Young-diagram inequalities for an SU(3) strip with three sites, one square and three pentagons per cell

For each n ∈ ℤ, the sites aₙ, bₙ and cₙ have three states (colours), P swaps two sites, and

H = Σₙ [4 [P(aₙ, bₙ) + P(bₙ, cₙ₊₁) + P(cₙ, aₙ₊₂)] + 2 P(aₙ, cₙ) + P(cₙ, aₙ₊₁)].

Bound the ground-state energy per cell, e, in exact rationals.

Bounds are rounded outwards (lower ones down, upper ones up), but values after ≈ are rounded to the nearest. The gap and percentages come from the printed bounds.

Averaged over n, let x = ⟨P(aₙ, bₙ) + P(bₙ, cₙ₊₁)⟩/2, y = ⟨P(aₙ, cₙ)⟩, z = ⟨P(cₙ, aₙ₊₁)⟩ and u = ⟨P(cₙ, aₙ₊₂)⟩, so that e = 8x + 2y + z + 4u. A block here is two groups of sites, with one coupling inside each and one between them. The sum P(A) of all swaps in a group equals Σ(column − row) over the boxes of its Young diagram, which has at most three rows and is written by row lengths. The swaps across are P(A; B) = P(A ∪ B) − P(A) − P(B), and α⊗β → γ gives the diagrams of A, B and A ∪ B. A block's lowest level, averaged over its images under the lattice's symmetries, is a linear inequality on the means, and a linear program combines these.

Single bonds give x ≥ −1, y ≥ −1, z ≥ −1 and u ≥ −1, so e ≥ −8 − 2 − 1 − 4 = −15. Such blocks of three gain nothing in x, y, z and u alone.

Blocks of four sites:
- P(c₁, b₃, c₃; a₃) is least for [21]⊗[1] → [211], at −2 − 0 = −2, so x + y + u ≥ −2 (the last optimum had −3).
- P(c₁, c₂, b₃; a₃) is least for [21]⊗[1] → [211], at −2 − 0 = −2, so x + z + u ≥ −2 (was −3).
Then e = 5x + 2(x + y + u) + (x + z + u) + u ≥ −5 − 4 − 2 − 1 = −12. An optimal point is x = −1, y = 0, z = 0, u = −1. Such blocks of five or six gain nothing in x, y, z and u alone.

All two-group blocks of up to six among nine consecutive sites (ordered a₁, b₁, c₁, a₂, …), with 17 unknowns, stay at −12.

From above, take products of antisymmetrized blocks. A swap is −1 inside one, and between blocks its mean is the chance of equal colours. Periods of 1, 2, 3 and 4 cells were searched.
- Single sites, repeated every cell: give colour 1 to a₁, colour 2 to b₁ and colour 3 to c₁. Then x = 0, y = 0, z = 0 and u = 0, so e ≤ 0.
- Pairs, repeated every cell: antisymmetrize a₁b₁ in colours {1, 2}; give colour 3 to c₁. Then x = (−1 + 0)/2 = −1/2, y = 0, z = 0 and u = 0, so e ≤ −4.
- Up to three sites, repeated every cell: antisymmetrize a₁b₁c₂ in a singlet. Then x = −1, y = 1/3, z = 1/3 and u = 1/3, so e ≤ −17/3 ≈ −5.6667.

Numerically, weighted clusters of 9 sites certify e ≥ −11.258 (0.6 s for the best cluster tried), and a matrix-product state of bond dimension 32 certifies e ≤ −7.448 (4 s). The gap between the rational bounds −12 and −17/3 is 6.33, about 51% of the best upper bound's depth below the infinite-temperature energy of 5.

The matrix-product state has x = −0.738, y = −0.065, z = 0.063 and u = −0.370 (uncertified).

With coupling J on the x and u bonds, e = 2Jx + 2y + z + Ju. Other blocks then matter too:
- P(c₁, b₂, c₂; a₂) is least for [21]⊗[1] → [211], at −2 − 0 = −2, so x + y + z ≥ −2.
- P(c₁, c₂; a₂, a₃) is least for [11]⊗[2] → [211], at −2 + 1 − 1 = −2, tied with [2]⊗[11] → [211] and [2]⊗[2] → [22], so y + 2z + u ≥ −2.
- P(c₁, c₂, b₃, c₃; a₃) is least for [22]⊗[1] → [221], at −2 − 0 = −2, tied with [31]⊗[1] → [311], so x + y + z + u ≥ −2.

J | optimal x, y, z, u | e ≥
0 to 1/4 | 0, −1, −1, 1 | −3 + J
1/4 to 1/2 | −1/2, −1, −1/2, 0 | −5/2 − J
1/2 to 2 | −1, −1, 0, 0 | −2 − 2J
2 to 8 | −1, 0, 0, −1 | −3J